The dipole moment μ_y of methyl nitrite from energy bounds alone

Methyl nitrite, CH₃NO₂, has the SMILES CON=O, whose order numbers its heavy atoms. The conformer taken has these (x, y, z) in Å and their images under x → −x: C1 (0, 0, −0.85), O2 (0, −0.63, 0.44), N3 (0, 0.37, 1.45), O4 (0, −0.13, 2.52), H on C1 (0.90, 0.61, −0.99), H on C1 (0, −0.82, −1.57). Ĥ is the Coulomb Hamiltonian of 22 electrons (10 more are frozen) in 13 orbitals: 6a′² 7a′² 8a′² 9a′² 10a′² 1a″² 2a″² 11a′² 12a′² 3a″² 13a′² of Hartree–Fock (RHF) in cc-pVDZ, and the lowest 2 of the 7 virtual combinations closest to the STO-3G space. Its rounded integrals define a finite-basis problem, not the continuum one. Energies are in mEh, with totals counted from E(RHF) = −243.681 Eh. The Fock levels are 6a′ −1396 (59% on O2), 7a′ −992 (30% on C1), 8a′ −897, 9a′ −739 (38% on O4), 10a′ −718 (38% on O4), 1a″ −690 (33% on O2), 2a″ −604, 11a′ −594 (34% on C1), 12a′ −561 (32% on O2), 3a″ −473 (58% on O2), 13a′ −441 (42% on O4), 4a″ 154 (57% on N3) and 14a′ 403 (48% on N3). Percentages are uncertified weights of orbitals on atoms and, below, of vectors in excitations i → a of the RHF determinant (only the largest are listed).

ψ is the lowest of 1226 ¹A′ states (in Cs), and A is the dipole moment μ_y, Σqy over all charges q, about the centre of nuclear charge (in D). Operators are projected on these states. Enclose ⟨A⟩ in ψ from the concavity of the lowest energy of Ĥ + λA, using a sharp floor under the second level and these trial states, found anew at each λ in fixed orbitals: Ritz vectors in the Hartree–Fock determinant's Krylov spaces. Bounds are rounded outwards. Widths are taken from the printed bounds; other table entries, intermediate steps and diagnostics use unrounded values.

As exceptions, the worked example's bounds on ⟨A⟩, its δ, each λ* and ratios quoted in the text come from the printed numbers. The Ritz bound U is rounded up, and Temple's L down.

Shell by shell, RHF gives −0.768 (frozen electrons) + 2×1.179 (6a′) − 2×0.020 (7a′) − 2×0.529 (8a′) + 2×0.298 (9a′) − 2×0.670 (10a′) + 2×0.042 (1a″) − 2×1.193 (2a″) + 2×0.775 (11a′) + 2×0.571 (12a′) + 2×0.725 (3a″) − 2×0.297 (13a′) ≈ 1.0. A's spectrum lies between A₋ = −14.8 and A₊ = 12.2. With ψ as a trial state, the lowest ¹A′ level of Ĥ + λ(A − 1) obeys E₀(λ) ≤ E₀(0) + λ(⟨A⟩ − 1). So ⟨A⟩ is enclosed by a Ritz bound U ≥ E₀(0) and Temple's L = E − σ²/(β − E) ≤ E₀(±λ), where E and σ are a trial state's mean energy and spread. β is the second level (at λ = 0, 63% 3a″ → 4a″) rounded down, and is proved by an untimed Cholesky factorization after lifting the lowest state. λ is in mEh per D.

Krylov 6 (6 functions) has U = −88.24. At λ = 10, L = −91.322 − 21.685²/(173 + 91.322) ≈ −93.11, so ⟨A⟩ ≥ 1 + (−93.11 + 88.24)/10 ≈ 0.51. At λ = −10, L = −87.274 − 18.864²/(202 + 87.274) ≈ −88.51, so ⟨A⟩ ≤ 1 + (−88.24 + 88.51)/10 ≈ 1.03.
λ | E | σ | β | L | ⟨A⟩
−50 | −104.09 | 27.9 | 219 | −106.51 | ≤ 1.37
−20 | −88.38 | 19.2 | 212 | −89.61 | ≤ 1.07
−10 | −87.27 | 18.9 | 202 | −88.51 | ≤ 1.03
−5 | −87.50 | 19.2 | 195 | −88.81 | ≤ 1.12
−2 | −87.88 | 19.5 | 191 | −89.25 | ≤ 1.51
0 | −88.24 | 19.8 | 189 | −89.66 | –
2 | −88.69 | 20.1 | 186 | −90.17 | ≥ 0.03
5 | −89.52 | 20.6 | 181 | −91.10 | ≥ 0.42
10 | −91.32 | 21.7 | 173 | −93.11 | ≥ 0.51
20 | −96.55 | 24.3 | 155 | −98.90 | ≥ 0.46
50 | −125.63 | 35.2 | 90 | −131.39 | ≥ 0.13

Summed over excited states, the uncertified curvature −E₀″(0) is χ = 2×0.820²/456 (22% 2a″ → 4a″) + 2×0.634²/520 (43% 13a′ → 14a′) + 2×1.07²/736 (16% 9a′ → 14a′) + 2×1.29²/803 (22% 9a′ → 14a′) + … ≈ 0.0215. If the uncertainty δ = U − L(0) = 1.42 and χ stayed constant, ±λ would give a width of 2δ/λ + χλ, which is least, 0.49, at λ* = √(2.84/0.0215) ≈ 11. Of the actual 0.52, rounding aside, about 42% comes from curvature, 41% from the errors of L and the rest from the error of U. Upper bounds E cannot replace L: doing so at λ = ±0.2 would claim [0.7961, 0.8003], and miss the true 0.7911.

For each trial space, trying round λ in a range set by λ*, the excitation gap and A's spread, and with the width in units of 0.207, the distance from RHF's 0.998 to the uncertified true 0.791:
trial | dimension | ms each | δ | λ* | best λ tried | lower | upper | width
RHF | 1 | <0.1 | 600 | 240 | ±50 | A₋ | A₊ | 130
Krylov 2 | 2 | 3 | 93 | 93 | ±50 | −3.2 | 3.4 | 32
Krylov 4 | 4 | 7 | 7.0 | 26 | ±20 | 0.1 | 1.4 | 6.3
Krylov 6 | 6 | 10 | 1.4 | 11 | ±10 | 0.51 | 1.03 | 2.5
Krylov 8 | 8 | 13 | 0.41 | 6.2 | ±5 | 0.64 | 0.93 | 1.4
Krylov 12 | 12 | 19 | 0.018 | 1.3 | ±1 | 0.761 | 0.820 | 0.29
Krylov 16 | 16 | 28 | 0.00031 | 0.17 | ±0.2 | 0.7873 | 0.7948 | 0.036

From Krylov 6 to Krylov 16, δ shrinks 4500-fold and the width 69-fold. The RHF value, 0.99846, is first excluded by Krylov 8, and Krylov 16 proves that correlation in this space lowers ⟨A⟩ by 0.2036 to 0.2112 D. ⟨A⟩ is positive, as Krylov 4 is the first to prove. Of the uncertified shift, −0.207, changes of occupation (chiefly 2a″ −0.038, 3a″ −0.032, 13a′ −0.030, 4a″ +0.107 and 14a′ +0.052) supply −0.109. The other −0.098 is off-diagonal, A_pq times the density matrix, with its largest terms from 1a″–4a″ (2×1.26×(−0.0552) ≈ −0.14), 13a′–14a′ (2×1.02×0.0481 ≈ 0.098) and 2a″–3a″ (2×0.997×(−0.0279) ≈ −0.056).

Varying O2–N3 (moving its two sides rigidly), with new orbitals but λ kept near its best value above, Krylov 16 gives:
O2–N3 | RHF value | β − U | δ | λ | lower | upper
1.20 Å | 0.76 | 386 | 9.7×10⁻⁶ | ±0.1 | 0.5516 | 0.5537
1.42 Å | 1 | 278 | 0.00031 | ±0.2 | 0.7873 | 0.7948
1.70 Å | 1.5 | 161 | 0.011 | ±1 | 1.131 | 1.189
1.90 Å | 1.91 | 107 | 0.11 | ±1 | 1.15 | 1.43
2.30 Å | 2.62 | 51 | 0.47 | ±1 | 0.65 | 1.66

So ⟨A⟩ rises at each step up to 1.70 Å.